The mean square charge of P in PH₂⁻ from density matrices under an energy cap

PH₂⁻ lies in the yz plane, with z pointing from P along the bisector of its two equal bonds. It has P–H = 1.45 Å and ∠HPH = 91°. Ĥ is the Coulomb Hamiltonian of 8 electrons (10 more are frozen) in 6 orbitals: 4a₁² 2b₂² 5a₁² 2b₁² of Hartree–Fock (RHF) in aug-cc-pVDZ, and the 2 virtual combinations closest to the STO-3G space. Its rounded integrals define a finite-basis problem, not the continuum one. Energies are in mEh, with totals counted from E(RHF) = −341.877 Eh. The Fock levels are 4a₁ −557 (66% on P), 2b₂ −261 (62% on H), 5a₁ −166 (77% on P), 2b₁ −45, 3b₂ 626 (62% on P) and 6a₁ 715 (56% on P). Percentages are uncertified weights of orbitals on sets of like atoms and, below, of vectors in excitations i → a of the RHF determinant (only the largest are listed).

ψ is the lowest of 37 ¹A₁ states (in C₂v), and A is the mean square charge of P, (n − 5)², where n counts the electrons in its valence atomic orbitals. Operators are projected on these states. Atomic orbitals are the valence STO-3G functions, projected on the active orbitals and Löwdin-orthogonalized. Enclose ⟨A⟩ in ψ by semidefinite programs over the 135 elements of the one- and two-electron density matrices, given the electron number N, the spin S and an upper bound U on the energy. Bounds are rounded outwards. Widths are taken from the printed bounds; other table entries, intermediate steps and diagnostics use unrounded values.

On the ¹A₁ states, verified factorizations give A₋ = 0 ≤ A ≤ A₊ = 9. Every state has ⟨O†O⟩ ≥ 0 for O ~ aa (D), a†a† (Q) and a†a (G), and ⟨O†O + OO†⟩ ≥ 0 for aaa (T1) and a†aa (T2). For O ~ a†a that keep its spin and spatial symmetry, the eigenstate ψ also obeys 4 Brillouin equations ⟨[Ĥ, O]⟩ = 0 (B) and, being the lowest, stability, ⟨[O†, [Ĥ, O]]⟩ ≥ 0 (St). So ⟨A⟩ lies between the extremes of A over all density matrices that pass these tests and have ⟨Ĥ⟩ ≤ U; no gap is needed. With U = −29.63, from full CI, verified dual solutions give these intervals, whose widths are in units of 0.193, the distance from RHF's 1.384 to the uncertified true 1.191:
conditions | largest block | seconds | energy ≥ | ⟨A⟩ | width
D and occupations ≤ 2 | 10 | 0.19 | −1856 | [−11.01, 17.01] | 150
DQ | 10 | 0.26 | −49 | [0.26, 1.57] | 6.8
DQG | 14 | 0.47 | −30.8 | [1.07, 1.30] | 1.2
DQG + B | 14 | 0.52 | −30.8 | [1.134, 1.233] | 0.51
DQG + T1 + T2 | 72 | 3.8 | −29.640 | [1.181, 1.201] | 0.10
DQG + T1 + T2 + B | 72 | 3.9 | −29.640 | [1.1864, 1.1950] | 0.045

B removes 57% of the DQG width. It cannot raise the energy bound, since the relaxed set is closed under orbital rotations. T1 and T2 take the distance from that bound to U from 1.17 to 0.01, for which a square-root law predicts a width of 0.23×√(0.01/1.17) ≈ 0.021; it is 0.02. Keeping occupations between 0 and 2, DQG + B gives [1.12, 1.25] without D, [1.00, 1.31] without Q and [0.36, 1.46] without G.

On states of this N and S, with the squares O†O sorted by O's spin, the DQG certificates read, with rounded multipliers, A − 1.07 ⪰ 0.0442(U − Ĥ) + squares, whose mean in ψ includes 68% from singlet G, 11% from singlet Q and 11% from triplet G; and 1.30 − A ⪰ 0.0503(U − Ĥ) + squares, whose mean in ψ includes 42% from singlet G, 34% from singlet Q and 14% from triplet G. DQG's extreme one-electron density matrices (uncertified) differ most in:
element | at the minimum | in ψ | at the maximum
2b₂–3b₂ | 0.025 | −0.008 | −0.043
5a₁–6a₁ | 0.026 | 0.006 | −0.014
4a₁–6a₁ | 0.010 | −0.008 | −0.026
3b₂ | 0.031 | 0.026 | 0.025
The minimum has |⟨[Ĥ, O]⟩| = 59 for the rotation of 2b₂ into 3b₂, and a violated doublet T2 condition, led by a†(6a₁) a(3b₂) a(2b₂). The maximum has |⟨[Ĥ, O]⟩| = 61 for the rotation of 2b₂ into 3b₂, and a violated doublet T2 condition, led by a†(3b₂) a(6a₁) a(2b₂).

Looser caps give these intervals, beside the extremes over genuine states under the same cap:
cap U | all ¹A₁ states (uncertified) | DQG | DQG + B | DQG + B + St
none | – | [A₋, A₊] | [A₋, 5.43] | [A₋, 3.78]
0 (RHF) | [0.73, 1.85] | [0.71, 1.86] | [0.95, 1.50] | [0.95, 1.50]
−29.2 (CISD) | [1.12, 1.26] | [1.05, 1.32] | [1.12, 1.25] | [1.12, 1.25]
−29.63 (full CI) | [1.184, 1.198] | [1.07, 1.30] | [1.134, 1.233] | [1.134, 1.233]

Under the RHF cap, DQG + B gives a narrower interval than perfect knowledge of which density matrices belong to states would. With no cap, B and St leave 42% of DQG's interval, and B alone 60%. The RHF value, 1.384403, is first excluded by DQG, and DQG + T1 + T2 + B proves that correlation in this space lowers ⟨A⟩ by 0.1894 to 0.1981.